Stretching zero-point energy of the phosphine cation

Consider the 3 bonds of the phosphine cation (SMILES [PH3+]), leaving out all other motion: 1, 2 and 3 are P–H (1.402 Å, a = 1.61 Å⁻¹). With Δrᵢ a bond's extension and aᵢ its Morse parameter, let xᵢ = aᵢΔrᵢ ∈ ℝ, pᵢ = −i∂/∂xᵢ and yᵢ = 1 − exp(−xᵢ). Wilson's kinetic matrix and B3LYP/def2-TZVPP force constants, rounded and without couplings under 0.4%, give symmetric matrices g and f. In cm⁻¹, H = p·gp + y·fy, with

p·gp = 44.8(p₁² + p₂² + p₃²) − 1.1(p₁p₂ + p₁p₃ + p₂p₃),
y·fy = 34900(y₁² + y₂² + y₃²) − 500(y₁y₂ + y₁y₃ + y₂y₃).

Bound its lowest eigenvalue E. All claims are about this model, not about experiment.

Bounds, including any figure marked "at least" or "at most", are rounded outwards (lower ones down, upper ones up); within lower bounds, ε and d·η/2 are rounded up, and the bonds' energies down, while the full N is shrunk slightly. The percentages below come from the printed numbers.

Uncoupled, each bond would be a Morse oscillator with energy √(gᵢᵢfᵢᵢ) − gᵢᵢ/4, in all 3·1239.2079 = 3717.6237. Since |2gᵢⱼpᵢpⱼ| ≤ ε(gᵢᵢpᵢ² + gⱼⱼpⱼ²) for ε = |gᵢⱼ|/√(gᵢᵢgⱼⱼ), and likewise for f, paying for the cross terms leaves the shares (0.974, 0.974, 0.974) of the gᵢᵢ and (0.984, 0.984, 0.984) of the fᵢᵢ. So E ≥ 3·1213.22 = 3639.66, and with one quantum in bond 1 the next level is at least 6000.66.

Completing a square with any vector field F(x) gives p·gp ≥ div F − F·g⁻¹F. Take F = N(y − η) for a matrix N with diagonal d, so that div F = Σdᵢ(1 − yᵢ), and put η = f⁻¹d/2. What remains is a quadratic form, and

E ≥ tr N − d·η/2 whenever f − Nᵀg⁻¹N ⪰ 0.

For N = diag(1226, 1226, 1226) that matrix has the pivots 1340, 1010, 13.9, and E ≥ 3678 − 32.78. The choice N = √(gf) makes the matrix vanish. Its trace is half the sum of the harmonic frequencies 2452.2, 2525.1, 2525.1, which before their rounding is at least 3751.19903. It has d = (1250.40, 1250.40, 1250.40) and η = (0.0182, 0.0182, 0.0182), whose unrounded values give d·η/2 ≤ 34.08793. A rounded version that passes the test exactly is N = [1250.39, −12.16, −12.16; −12.16, 1250.39, −12.16; −12.16, −12.16, 1250.39], which gives 3717.082.

From above, take the product of exp(−bᵢ(1 − mᵢ)xᵢ + bᵢyᵢ), with b = (27.91, 27.91, 27.91) and means ⟨y⟩ = m = (0.0182, 0.0182, 0.0182). Its energy is 1841.4170 (kinetic) + 1841.5346 (variances) + 34.1840 (m·fm). Ritz's method multiplies it by polynomials in y. Each distance below is to the best opposite bound, 3717.111258 or 3717.111259, relative to the anharmonic correction 34.08793.

method | bound | distance | time
N diagonal | ≥ 3645.22 | 211% | 20 ms
N full (9 entries) | ≥ 3717.11110 | 0.00047% | 3 ms
degree 0 (1 function) | ≤ 3717.136 | 0.073% | 20 ms
degree 2 (10 functions) | ≤ 3717.11155 | 0.00086% | 20 ms
degree 4 (35 functions) | ≤ 3717.111260 | 5.9×10⁻⁶% | 20 ms
degree 6 (84 functions) | ≤ 3717.111259 | 2.9×10⁻⁶% | 20 ms

Temple's inequality, with the variance 1.062×10⁻⁵ at degree 6 and the next level's bound 6000.66, gives E ≥ 3717.111258. That beats the full N. So 3717.111258 ≤ E ≤ 3717.111259 for the phosphine cation, and the uncoupled value is too high by at least 0.51.

Relative to the diagonal, bonds 1 and 2 are coupled by −0.012 in g and −0.007 in f, and their y's have correlation −0.003 in the Ritz state. Ignoring it in every pair costs at most 72 from below (N diagonal) and at most 0.025 from above (a product).

For other masses, recalculate the full N, and the Ritz value at degree 6 with b and m adapted to the new g. A deuteron on bond 1 makes g₁₁ = 23.14 and 3370.8325 ≤ E ≤ 3370.8329.

Gaps and ratios use the printed bounds unless stated. Intermediate decimals and uncertified values are each rounded from full precision. The final lower bound is from Temple's inequality. The rounded N that is printed proves less.